Ising model on the square lattice, with J₁, J₂ and h

The infinite square lattice consists of the integer points (x, y), with metric R² = x² + y². Each site has a spin σ = ±1, and H = Σ J σᵢσⱼ − Σ h σᵢ, counting each pair once, with couplings labelled by symmetry class.

class | R² | example | pairs per site
1 | 1 | (0,0) to (1,0) | 2
2 | 2 | (0,0) to (1,1) | 2

Bound the ground-state energy per site, E₀, for (J₁, J₂, h) = (1, 1, 3), (2, 1, 6), (3, 1, 1) and (−4, 1, 1).

With spatial averages M = ⟨σ⟩ and C = ⟨σᵢσⱼ⟩, the energy per site is E = 2J₁C₁ + 2J₂C₂ − hM. An inequality that holds in every state of a small cluster can be averaged over all the cluster's symmetry images. That makes it a linear constraint on these moments in any configuration, periodic or not. Below, a, b, c, … are the values on a cluster's sites, in order, and brackets give the classes of their pairs. Each step adds a constraint that the last optimum violates, and minimizes E again. The steps were picked from a wider search, with the final certificate known.

For (1, 1, 3), E = −3M + 2C₁ + 2C₂. Term by term, E ≥ −7 at the moments (M, C₁, C₂) = (1, −1, −1).
On the pair a (0,0), b (1,1) [in class 2], L₁ = ⟨(1−a)(1−b)⟩ = 1 − 2M + C₂ ≥ 0. It was −2 at the last optimum; now linear programming gives E ≥ −4 at (0, −1, −1).
On the right triangle a (0,0), b (1,0), c (0,1) [ab, ac in class 1; bc in 2], ⟨(a+b+c)²⟩ = 3 + 4C₁ + 2C₂ ≥ 1, as the sum is odd, so L₂ = 1 + 2C₁ + C₂ ≥ 0. It was −2; now E ≥ −3 at (1, −1, 1).
On (0,0), (1,0) [in class 1], L₃ = ⟨(1−a)(1−b)⟩ = 1 − 2M + C₁ ≥ 0. It was −2; now E ≥ −7/3 at (1/3, −1/3, −1/3).
On the square a (0,0), b (1,0), c (0,1), d (1,1) [ab, ac, bd, cd in 1; ad, bc in 2], ⟨(a+b+c+d−1)²⟩ = 5 − 8M + 8C₁ + 4C₂ ≥ 1, so L₄ = 1 − 2M + 2C₁ + C₂ ≥ 0. It was −2/3; now E ≥ −2 at (0, 0, −1).
The certificate is E + 2 = (1/2)L₁ + L₄ + (1/2)(1 + C₂), in which no term is negative. From above, a search of periodic cells suggests σ = −1 only where y ≡ 0 mod 2 (2-site cell). Per cell 2 of 4 and 4 of 4 pairs are antiparallel, which matches the optimum, so E₀ = −2.
Relative to the ordering energy (a uniformly random configuration’s energy minus this one’s), 2, the gap went 250%, 100%, 50%, 17%, 0, and dropping one constraint reopens it to 50% (L₁) or 17% (L₄). For general couplings the multipliers are (h − 2J₁)/2 on L₁, J₁ on L₄ and (4J₂ − h)/2 on (1 + C₂). Varying h alone, the proof holds for 2 ≤ h ≤ 4. Above 4 the structure is beaten by σ = −1 only at (0,0), with periods (2,0), (0,2) (4-site 2×2 cell), with moments (1/2, 0, 0).

For (2, 1, 6), E = −6M + 4C₁ + 2C₂. With L₁ to L₄, E ≥ −3 at (1/2, 0, 0).
The certificate is E + 3 = (1/2)L₁ + L₃ + (3/2)L₄. Take σ = −1 only at (0,0), with periods (2,0), (0,2) (4-site 2×2 cell). Per cell 4 of 8 and 4 of 8 pairs are antiparallel, which matches the optimum, so E₀ = −3.
Relative to the ordering energy, 3, dropping one constraint reopens the gap to 33% (L₁), 33% (L₃) or 33% (L₄). As C₁ = −(1/2)L₁ + (1/2)L₄, any configuration within ε of E₀ has −ε ≤ C₁ ≤ (1/3)ε.

For (3, 1, 1), E = −M + 6C₁ + 2C₂. With L₁ to L₄, E ≥ −4 at (0, −1, 1).
The certificate is E + 4 = (3/2)L₂ + (1/2)L₄ + 2(1 + C₁). Take σ = −1 only where x + y ≡ 0 mod 2 (2-site √2×√2 cell). Per cell 4 of 4 and 0 of 4 pairs are antiparallel, which matches the optimum, so E₀ = −4.
Relative to the ordering energy, 4, dropping one constraint reopens the gap to 75% (L₂). Dropping just L₄ costs nothing. The simpler choice of σ = +1 everywhere has moments (1, 1, 1), so the certificate's nonzero terms are L₂ = 4, L₄ = 2 and 1 + C₁ = 2, and it lies (3/2)·4 + (1/2)·2 + 2·2 = 11 above the lower bound.

For (−4, 1, 1), E = −M − 8C₁ + 2C₂. With L₁ to L₄, E ≥ −10 at (0, 1, −1).
On the sites of L₂, (b+c−a)² ≥ 1 gives L₅ = 1 − 2C₁ + C₂ ≥ 0. It was −2; now E ≥ −7 at (1, 1, 1).
The certificate is E + 7 = (1/2)L₁ + (3/2)L₅ + 5(1 − C₁). Take σ = +1 everywhere. Per cell 0 of 2 and 0 of 2 pairs are antiparallel, which matches the optimum, so E₀ = −7.
Relative to the ordering energy, 7, the gap went 43%, 0, and dropping one constraint reopens it to 43% (L₅). Dropping just L₁ costs nothing. For general couplings the multipliers are h/2 on L₁, (4J₂ − h)/2 on L₅ and h − 2J₁ − 4J₂ on (1 − C₁). Varying h alone, the proof holds for 0 ≤ h ≤ 4.

The searches whose results were kept took 0.4 s.